Young-diagram inequalities for an SU(3) strip with three sites, one triangle and three squares per cell

For each n ∈ ℤ, the sites aₙ, bₙ and cₙ have three states (colours), P swaps two sites, and

H = Σₙ [P(aₙ, bₙ) + P(aₙ, cₙ) + P(cₙ, aₙ₊₁) + P(aₙ, bₙ₊₁) + P(bₙ, aₙ₊₁) + P(cₙ, cₙ₊₁)].

Bound the ground-state energy per cell, e, in exact rationals.

Bounds and percentage ranges are rounded outwards (lower ends down, upper ends up), but values after ≈ are rounded to the nearest. The gap and percentages come from the printed bounds.

Averaged over n, let x = ⟨P(aₙ, bₙ)⟩, y = ⟨P(aₙ, cₙ) + P(cₙ, aₙ₊₁)⟩/2, z = ⟨P(aₙ, bₙ₊₁) + P(bₙ, aₙ₊₁)⟩/2 and u = ⟨P(cₙ, cₙ₊₁)⟩, so that e = x + 2y + 2z + u. A block here is two groups of sites, with one coupling inside each and one between them. The sum P(A) of all swaps in a group equals Σ(column − row) over the boxes of its Young diagram, which has at most three rows and is written by row lengths. The swaps across are P(A; B) = P(A ∪ B) − P(A) − P(B), and α⊗β → γ gives the diagrams of A, B and A ∪ B. A block's lowest level, averaged over its images under the lattice's symmetries, is a linear inequality on the means, and a linear program combines these.

Single bonds give x ≥ −1, y ≥ −1, z ≥ −1 and u ≥ −1, so e ≥ −1 − 2 − 2 − 1 = −6. Such blocks of three gain nothing in x, y, z and u alone.

Blocks of four sites:
- P(a₁, a₂; b₁, c₁) is least for [11]⊗[2] → [211], at −2 + 1 − 1 = −2, tied with [2]⊗[11] → [211] and [2]⊗[2] → [22], so x + 2y + z ≥ −2 (the last optimum had −4).
- P(a₁, a₂; b₁, b₂) is least for [11]⊗[2] → [211], at −2 + 1 − 1 = −2, tied with [2]⊗[11] → [211] and [2]⊗[2] → [22], so x + z ≥ −1 (was −2).
- P(b₁, c₁, b₃; a₂) is least for [21]⊗[1] → [211], at −2 − 0 = −2, so y + 2z ≥ −2 (was −3).
- P(c₁, a₂, c₃; c₂) is least for [21]⊗[1] → [211], at −2 − 0 = −2, so y + 2u ≥ −2 (was −3).
Then e = (1/2)(x + 2y + z) + (1/2)(x + z) + (1/2)(y + 2z) + (1/2)(y + 2u) ≥ −1 − 1/2 − 1 − 1 = −7/2 = −3.5. An optimal point is x = −1/4, y = −1/2, z = −3/4, u = −3/4.

Blocks of five sites:
- P(b₁, c₁, c₂, b₃; a₂) is least for [22]⊗[1] → [221], at −2 − 0 = −2, tied with [31]⊗[1] → [311], so y + z ≥ −1 (was −5/4).
- P(c₁, a₂, a₃, c₃; c₂) is least for [22]⊗[1] → [221], at −2 − 0 = −2, tied with [31]⊗[1] → [311], so y + u ≥ −1 (was −5/4).
Then e = (x + z) + (y + z) + (y + u) ≥ −1 − 1 − 1 = −3. An optimal point is x = −1/2, y = −1/2, z = −1/2, u = −1/2. Such blocks of six gain nothing in x, y, z and u alone.

Bring in the uncoupled p = ⟨P(aₙ, aₙ₊₂)⟩, which must cancel in the end:
- P(b₁, c₁, b₂, c₂, b₃; a₂) is least for [32]⊗[1] → [321], at 0 − 2 = −2, tied with [41]⊗[1] → [411], so x + 2y + 2z ≥ −2 (was −5/2).
- P(b₁, c₁, b₂, b₃, a₄; a₂) is least for [32]⊗[1] → [321], at 0 − 2 = −2, tied with [41]⊗[1] → [411], so x + y + 2z + p ≥ −2.
- 2P(a₁, a₃; b₂) − P(a₁, a₃) is least for [11]⊗[1] → [111], at 2(−3 + 1) − (−1) = −3, tied with [2]⊗[1] → [21], so 4z − p ≥ −3.
Then e = (4/9)(x + 2y + 2z) + (1/9)(x + y + 2z + p) + (4/9)(x + z) + (y + u) + (1/9)(4z − p) ≥ −8/9 − 2/9 − 4/9 − 1 − 1/3 = −26/9 ≈ −2.8889. An optimal point is x = −2/9, y = −1/9, z = −7/9, u = −8/9, p = −1/9.

All two-group blocks of up to six among nine consecutive sites (ordered a₁, b₁, c₁, a₂, …), with 16 unknowns, stay at −26/9. The uncoupled p was picked with hindsight, by trying subsets of the means in this program's certificate.

From above, take products of antisymmetrized blocks. A swap is −1 inside one, and between blocks its mean is the chance of equal colours. Periods of 1, 2, 3 and 4 cells were searched.
- Single sites, repeated every two cells: give colour 1 to a₁, a₂, colour 2 to b₁, c₁, b₂ and colour 3 to c₂. Then x = 0, y = 0, z = 0 and u = 0, so e ≤ 0.
- Pairs, repeated every four cells: antisymmetrize a₁b₁ in colours {1, 2}, c₁c₂ in colours {1, 3}, a₂b₂ in colours {2, 3}, a₃b₃ in colours {1, 2}, c₃c₄ in colours {2, 3} and a₄b₄ in colours {1, 3}. Then x = −1, y = 1/4, z = 1/4 and u = (−2×1 + 2×1/4)/4 = −3/8, so e ≤ −3/8 = −0.375.
- Up to three sites, repeated every two cells: antisymmetrize c₁a₂c₂ in a singlet and b₂a₃b₃ in a singlet. Then x = (−1 + 1/3)/2 = −1/3, y = (−2×1 + 2×1/3)/4 = −1/3, z = (3×1/3 − 1)/4 = 0 and u = (−1 + 1/3)/2 = −1/3, so e ≤ −4/3 ≈ −1.3333.

Numerically, weighted clusters of 9 sites certify e ≥ −2.503 (0.7 s for the best cluster tried), and a matrix-product state of bond dimension 32 certifies e ≤ −2.069 (7 s). The gap between the rational bounds −26/9 and −4/3 is 1.56, about 38% of the best upper bound's depth below the infinite-temperature energy of 2. By the numerical bounds, the rational lower bound's own error is 24 to 53% of that gap.

The matrix-product state has x = −0.398, y = −0.421, z = −0.224, u = −0.381 and p = 0.446 (uncertified).